Casimir bounds for Mn₉ as a 9-site fragment of the face-centred cubic lattice

Site 1 is Mn⁴⁺ (s = 3/2); sites 2…9 are Mn³⁺ (s = 2). H = Σ J Sᵢ·Sⱼ over 14 bonds (model values, cm⁻¹):
J = 40 on 1–2, 1–4, 1–5, 1–7
J = 12 on 3–5, 4–6, 4–8, 5–9
J = 10 on 2–4, 2–5, 3–9, 4–7, 5–7, 6–8
Bound E₀, the lowest of its 1,562,500 energies, by splitting H into solvable pieces.

Bounds are rounded outwards (lower ones down, upper ones up). Gaps, the slack and its shares come from the printed numbers.

If H is a sum of pieces, E₀ is at least the sum of their lowest eigenvalues. S(A) sums the spins on the sites A, so S(A)² = Σ s(s+1) + 2Σ Sᵢ·Sⱼ. Two such spins of sizes a and b, coupled to c (written a ⊗ b → c), have S(A)·S(B) = [c(c+1) − a(a+1) − b(b+1)]/2. Images are under the 16 symmetries generated by (2 7), (6 8) and (3 6)(4 5)(8 9).

Minimizing each bond, E₀ ≥ −4×40×(3/2)×(2 + 1) − 6×10×2×(2 + 1) − 4×12×2×(2 + 1) = −1368. That would need S₄·S(1,2,6,7,8) = −4.5 − 4×6 = −28.5, below its minimum −21.

A star is a site with some of its neighbours. A linear program shares the couplings among stars:
  3 S₄·S(1,2,6,7,8) ≥ −3×2×(19/2 + 1) = −63; likewise S₅·S(1,2,3,7,9)
  37 S₁·S(2,4,5,7) ≥ −37×(3/2)×(8 + 1) = −499.5
  4 S₄·S(2,6,7,8) ≥ −4×2×(8 + 1) = −72; likewise S₅·S(2,3,7,9)
  3 S₂·S(1,4,5) ≥ −3×2×(11/2 + 1) = −39; likewise S₇·S(1,4,5)
  5 S₃·S(5,9) ≥ −5×2×(4 + 1) = −50; likewise S₆·S(4,8), S₈·S(4,6) and S₉·S(3,5)
Pairs in several pieces get their full J: 37 + 3 = 40 on 1–2, 1–4; 4 + 2×3 = 10 on 2–4; 5 + 4 + 3 = 12 on 3–5; 2×5 = 10 on 3–9 (and pairs equivalent by symmetry). So E₀ ≥ −2×63 − 499.5 − 2×72 − 2×39 − 4×50 = −1047.5. No weights do better: ⟨Sᵢ·Sⱼ⟩ = −3.75 on 1–2, 1–7; −3 on 1–4, 1–5; −4.625 on 2–4, 2–5, 4–7, 5–7; −4.375 on 3–5, 4–6, 4–8, 5–9; −5.625 on 3–9, 6–8 obeys all such inequalities at this energy. But it makes S(3,5,9)² = 18 + 2×(−2×4.375 − 5.625) = −10.75, below its minimum 0.

Adding triangles:
  20 S₁·S(2,4,5,7) ≥ −20×(3/2)×(8 + 1) = −270
  5 S(1,2,4)² ≥ 5×(1/2)×(3/2) = 3.75; likewise S(1,2,5)², S(1,4,7)² and S(1,5,7)²
  5 S(3,5,9)² ≥ 0; likewise S(4,6,8)²
  2 S₄·S(6,8) ≥ −2×2×(4 + 1) = −20; likewise S₅·S(3,9)
Pairs in several pieces get their full J: 20 + 2×10 = 40 on 1–2, 1–4; 10 + 2 = 12 on 3–5 (and pairs equivalent by symmetry). Subtract the squares' s(s+1) terms, 20×3.75 + 70×6 = 495. So E₀ ≥ −270 + 4×3.75 − 2×20 − 495 = −790. Bicliques such as S(2,7)·S(1,4,5) gain nothing.

S(A)², S(B)² and S(A)·S(B) commute, so mixed pieces are solvable too, bonded or not:
  40 S₁·S(2,4,5,7) + 5 S(2,4,5,7)² is least at 3/2 ⊗ 6 → 9/2: 40×(−10.5) + 5×42 = −210
  12 S₄·S(6,8) + 5 S(6,8)² is least at 2 ⊗ 2 → 0: 12×(−6) + 5×6 = −42 [2 images]
  −10 S₂·S₇ ≥ −10×2×2 = −40
  −10 S₄·S₅ ≥ −10×2×2 = −40
Pairs in several pieces get their full J: 10 − 10 = 0 on 2–7, 4–5 (and pairs equivalent by symmetry). Subtract the squares' s(s+1) terms, 40×6 = 240. So E₀ ≥ −210 − 2×42 − 40 − 40 − 240 = −614.

Any state's mean energy bounds E₀ from above. A collinear state with 2, 4, 5, 7 down frustrates 2–4, 2–5, 3–9, 4–7, 5–7, 6–8 and gives −4×120 − 4×48 + 6×40 = −432. In a coupled state Sᵢ acts as gᵢS(A) (projection theorem), with g = 1 at first. Joining A to B adds the energy K times the product S(A)·S(B), where K = Σ J gᵢgⱼ over the bonds between them:
  Align S(2,7) to 4: g = 1/2.
  Align S(4,5) to 4: g = 1/2.
  S₃ with S₉, 2 ⊗ 2 → 2: product (6 − 6 − 6)/2 = −3, K = 10, energy −30; g scales by 1/2 and 1/2.
  S₆ with S₈, 2 ⊗ 2 → 2: product (6 − 6 − 6)/2 = −3, K = 10, energy −30; g scales by 1/2 and 1/2.
  S(3,9) with S(6,8), 2 ⊗ 2 → 4: product (20 − 6 − 6)/2 = 4, K = 0, energy 0; g scales by 1/2 and 1/2.
  S₁ with S(3,6,8,9), 3/2 ⊗ 4 → 11/2: product (35.75 − 3.75 − 20)/2 = 6, K = 0, energy 0; g scales by (3.75 + 6)/35.75 = 3/11 and 8/11.
  S(1,3,6,8,9) with S(4,5), 11/2 ⊗ 4 → 5/2: product (8.75 − 35.75 − 20)/2 = −23.5, K = 2×40×(3/11)×(1/2) + 4×12×(2/11)×(1/2) = 168/11, energy −3948/11; g scales by (35.75 − 23.5)/8.75 = 7/5 and −2/5.
  S(1,3,4,5,6,8,9) with S(2,7), 5/2 ⊗ 4 → 3/2: product (3.75 − 8.75 − 20)/2 = −12.5, K = 2×40×(21/55)×(1/2) + 4×10×(−1/5)×(1/2) = 124/11, energy −1550/11.
So E₀ ≤ −2×30 − 3948/11 − 1550/11 = −6158/11, with S = 3/2.

method | certified E₀ | relative gap to −586.40
14 bonds | ≥ −1368.00 | 133%
+ 75 stars | ≥ −1047.50 | 79%
+ 6 triangles | ≥ −790.00 | 35%
+ 7 bicliques | ≥ −790.00 | 35%
5 pieces as above | ≥ −614.00 | 4.7%
SDP, ⟨O†O⟩ ≥ 0 for O linear in the spins (11 moments, <0.1 s) | ≥ −746.41 | 27%
SDP, O quadratic (131 moments, 0.1 s) | ≥ −595.82 | 1.6%
collinear | ≤ −432.00 | 26%
coupled | ≤ −559.81 | 4.5%
matrix-product state (70 multiplets kept, S = 5/2, 2 s) | ≤ −586.40 | 0

Uncertified ⟨Sᵢ·Sⱼ⟩, averaged over images, in the matrix-product state (coupled state in brackets): −2.76 (−2.39) on 1–2, −2.41 (−3.20) on 1–4, 0.34 (1.25) on 2–4, −2.64 (−2.14) on 3–5, −3.00 (−3.00) on 3–9. The last split's slack, −586.4 + 614 = 27.6, divides among its pieces by how far their means in that state (from unrounded correlations) exceed their minima:
piece | mean | minimum | share with images
12 S₄·S(6,8) + 5 S(6,8)² | −33.33 | −42 | 63%
40 S₁·S(2,4,5,7) + 5 S(2,4,5,7)² | −204.7 | −210 | 19%
−10 S₄·S₅ | −35.0 | −40 | 18%
−10 S₂·S₇ | −40 | −40 | 0%